Temple and Schur bounds for Cu₂Mn₂ as an open chain of 4

Sites 1, 4 are Cu²⁺ (s = 1/2); sites 2, 3 are Mn²⁺ (s = 5/2). H = Σ J Sᵢ·Sⱼ over 3 bonds (model values, cm⁻¹):
J = 35 on 1–2
J = 30 on 3–4
J = 4 on 2–3
Bound E(S), the lowest energy of total spin S, and find the ground state's spin.

Bounds are rounded outwards (lower ones down, upper ones up), and the squared elements w and the terms of Schur's sum are rounded up. Errors and differences come from the printed numbers.

With S(…) summing spins, H is H₀ = 35 S₁·S₂ + 30 S₃·S₄ + 4 S(1,2)·S(3,4) plus V = −4 S₁·S₃ − 4 S₁·S₄ − 4 S₂·S₄. If S(1,2) and S(3,4) have spins a and b, H₀ has Kambe's levels ε = 15.5 a(a+1) + 13 b(b+1) + 2 S(S+1) − 308.75. Piece by piece,
  −4 S₁·S₃ ≥ −4×(1/2)×(5/2) = −5
  −4 S₁·S₄ ≥ −4×(1/2)×(1/2) = −1
  −4 S₂·S₄ ≥ −4×(5/2)×(1/2) = −5
So V ≥ −5 − 1 − 5 = −11.

By Weyl, a sector's nth level is at least its nth ε − 11; ρ is this bound for n = 2. Its first Kambe state has ⟨H⟩ = η ≥ E, where each bond of V adds J × projection factors × the dot product of the groups it joins. V's squared elements w to other states follow from 6j symbols, and only nonzero ones are listed. Temple gives E ≥ η − Σw/(ρ − η) if η < ρ. The Schur complement gives E ≥ L if L < ρ and Σ w/(ε − 11 − L) ≤ η − L.

S = 1, 4 multiplets: (a, b) = (2, 2) at ε = −133.75, (2, 3) at −55.75, (3, 2) at −40.75, (3, 3) at 37.25.
  η = −133.75 − 4×(−1/6)×(7/6)×(−5) − 4×(−1/6)×(−1/6)×(−5) − 4×(7/6)×(−1/6)×(−5) = −5075/36, between −140.9723 and −140.9722, and ρ = −66.75.
  To (2, 3) at −55.75: w = (−4 + 4 − 7×4)²×7/648 < 8.47
  To (3, 2) at −40.75: w = (−7×4 + 4 − 4)²×7/648 < 8.47
  To (3, 3) at 37.25: w = (−4 + 4 − 4)²×35/162 < 3.457
  Temple: E ≥ −140.9723 − 20.397/74.2222 ≥ −141.248.
  Schur: L = −141.202 works, as 8.47/74.452 + 8.47/89.452 + 3.457/167.452 ≤ 0.1138 + 0.0947 + 0.0207 = 0.2292 ≤ 0.2297.

S = 0, 2 multiplets: (a, b) = (2, 2) at ε = −137.75, (3, 3) at 33.25.
  η = −137.75 − 4×(−1/6)×(7/6)×(−6) − 4×(−1/6)×(−1/6)×(−6) − 4×(7/6)×(−1/6)×(−6) = −1757/12, between −146.4167 and −146.4166, and ρ = 22.25.
  To (3, 3) at 33.25: w = (−4 + 4 − 4)²×35/144 < 3.889
  Temple: E ≥ −146.4167 − 3.889/168.6666 ≥ −146.440.
  Schur: L = −146.44 works, as 3.889/168.69 ≤ 0.0231 ≤ 0.0233.

Diagonalization certifies −141.1694 ≤ E(1) ≤ −141.1693. Errors from that upper end, relative to η − E ≈ −140.9722 + 141.1693 = 0.1971, with Schur and Ritz keeping the lowest Kambe states exactly:
  Weyl: ≥ −144.75 (1817%)
  Temple: ≥ −141.248 (40%)
  1 state: ≥ −141.202 (17%), ≤ −140.9722 (100%)
  2 states: ≥ −141.185 (8.0%), ≤ −141.070 (50%)
  3 states: ≥ −141.1716 (1.2%), ≤ −141.154 (7.8%)
Second-order perturbation theory, −140.9722 − 8.47/78 − 8.47/93 − 3.457/171 ≈ −141.192, is too low by 12% of η − E.

For other spins Weyl gives E(2) ≥ −136.75 from (2, 2), E(3) ≥ −124.75 from (2, 2), E(4) ≥ −108.75 from (2, 2), and no less for the rest. So S = 0 is lowest, by between −141.1694 + 146.4166 = 5.2472 and −141.1693 + 146.44 = 5.2707 cm⁻¹.